Rydberg blockade on a trivalent cage of 6 quadrilaterals and 5 hexagons, at detuning Δ = 1

Among 18 atoms, the blockaded pairs are the path 1–2–…–18, 1–4, 1–6, 2–9, 3–18, 5–14, 7–12, 8–11, 10–17, 13–16, 15–18. No such pair may be doubly excited. In units of half the Rabi frequency, H = −Σ σˣᵢ − Δk on the allowed configurations, where k counts excited atoms and Δ = 1. Bound the lowest energy E₀.

Bounds, including those on Hψ/ψ, ⟨k⟩ and the cliques' levels, are rounded outwards (lower ones down, upper ones up). Widths come from the printed bounds.

Keeping the blockade only inside the cliques {1,2}, {3,4}, {5,14}, {6,7}, {8,11}, {9,10}, {12,13}, {15,16}, {17,18} enlarges the space, which can only lower the energy. Each clique is then a superatom whose drive grows as √size, with lowest level −(1 + √(1 + 4×2))/2 = −2, so E₀ ≥ −9×2 = −18.

Off-diagonal elements are ≤ 0, so E₀ ≥ min Hψ/ψ for any ψ > 0 (Barta). The N(k) configurations with k excitations leave at most F(k) atoms free to be excited. Take ψ = 1ᵏ. Then Hψ/ψ (last column) is lowest for an excited set that leaves the most free:
k | N | such a set | its free atoms | F | −k − k − F ≥
0 | 1 | {} | {1…18} | 18 | −18
1 | 18 | {1} | {3,5,7…18} | 14 | −16
2 | 126 | {1,3} | {5,7…17} | 12 | −16
3 | 438 | {1,3,5} | {7…13,15,16,17} | 10 | −16
4 | 807 | {1,3,5,15} | {7…13,17} | 8 | −16
5 | 792 | {1,3,5,13,15} | {7…11,17} | 6 | −16
6 | 407 | {1,3,5,7,9,11} | {13,15,16,17} | 4 | −16
7 | 108 | {1,3,5,7,9,11,13} | {15,17} | 2 | −16
8 | 18 | {1,3,5,7,9,11,13,15} | {17} | 1 | −17
9 | 2 | {1,3,5,7,9,11,13,15,17} | {} | 0 | −18
So this ψ gives E₀ ≥ −18.00. From above, ψ = 1.3ᵏ weights the rows by N×1.69ᵏ ≈ 1, 30.4, 360, 2114, 6583, 10,918, 9482, 4252, 1198, 225. The unrounded weights give ⟨k⟩ ≥ 5.297, so E₀ ≤ −(1 + 2/1.3)⟨k⟩ ≤ −13.44.

Now let ψ be any function of k. Barta gives E₀ ≥ −16.07 if every ratio r(k) = ψ(k+1)/ψ(k) has F(k)r(k) ≤ 16.07 − k − k/r(k−1). Rounding each down:
  r(0) = 16.07/18 → 0.892
  r(1) = (16.07 − 1 − 1/0.892)/14 → 0.996
  r(2) = (16.07 − 2 − 2/0.996)/12 → 1.005
  r(3) = (16.07 − 3 − 3/1.005)/10 → 1.008
  r(4) = (16.07 − 4 − 4/1.008)/8 → 1.012
  r(5) = (16.07 − 5 − 5/1.012)/6 → 1.021
  r(6) = (16.07 − 6 − 6/1.021)/4 → 1.048
  r(7) = (16.07 − 7 − 7/1.048)/2 → 1.195
  r(8) = (16.07 − 8 − 8/1.195)/1 → 1.375
and finally 16.07 − 9 − 9/1.375 ≈ 0.52 ≥ 0. This is a tridiagonal eigenproblem with squared off-diagonals (k+1)F(k) = 18, 28, 36, 40, 40, 36, 28, 16, 9. Rayleigh's upper bound replaces F(k) by its mean (k+1)N(k+1)/N(k), giving 18, 2²×126/18 ≈ 28.0, 3²×438/126 ≈ 31.3, 4²×807/438 ≈ 29.5, 5²×792/807 ≈ 24.5, 6²×407/792 ≈ 18.5, 7²×108/407 ≈ 13.0, 8²×18/108 ≈ 10.7, 9²×2/18 ≈ 9.00.

Barta's and Rayleigh's bounds, each optimized separately, with parameters counted after symmetry and widths relative to the 5.6276 that driving provably gains below −9:
  ψ(k), from the two tridiagonal eigenvalues (9 parameters): [−16.0614, −13.6767], 42%
  a factor per excited atom (2 parameters): [−18.0000, −13.4497], 81%
  × a function of k (10 parameters): [−16.0614, −13.6767], 42%
  × a factor per free atom (12 parameters, 0.1 s): [−14.9576, −14.3832], 10%
  × second-neighbour pair factors (16 parameters, 0.1 s): [−14.8520, −14.4145], 7.8%
  eigenvector (all 2717 configurations): [−14.6277, −14.6276]

Eigenvectors also give E₀ ≥ −13.1202 at Δ = 0.75 and −16.272 at 1.25. By concavity in Δ, the ground state's ⟨k⟩ lies between 4(14.6276 − 13.1202) = 6.0296 and 4(16.272 − 14.6276) = 6.5776.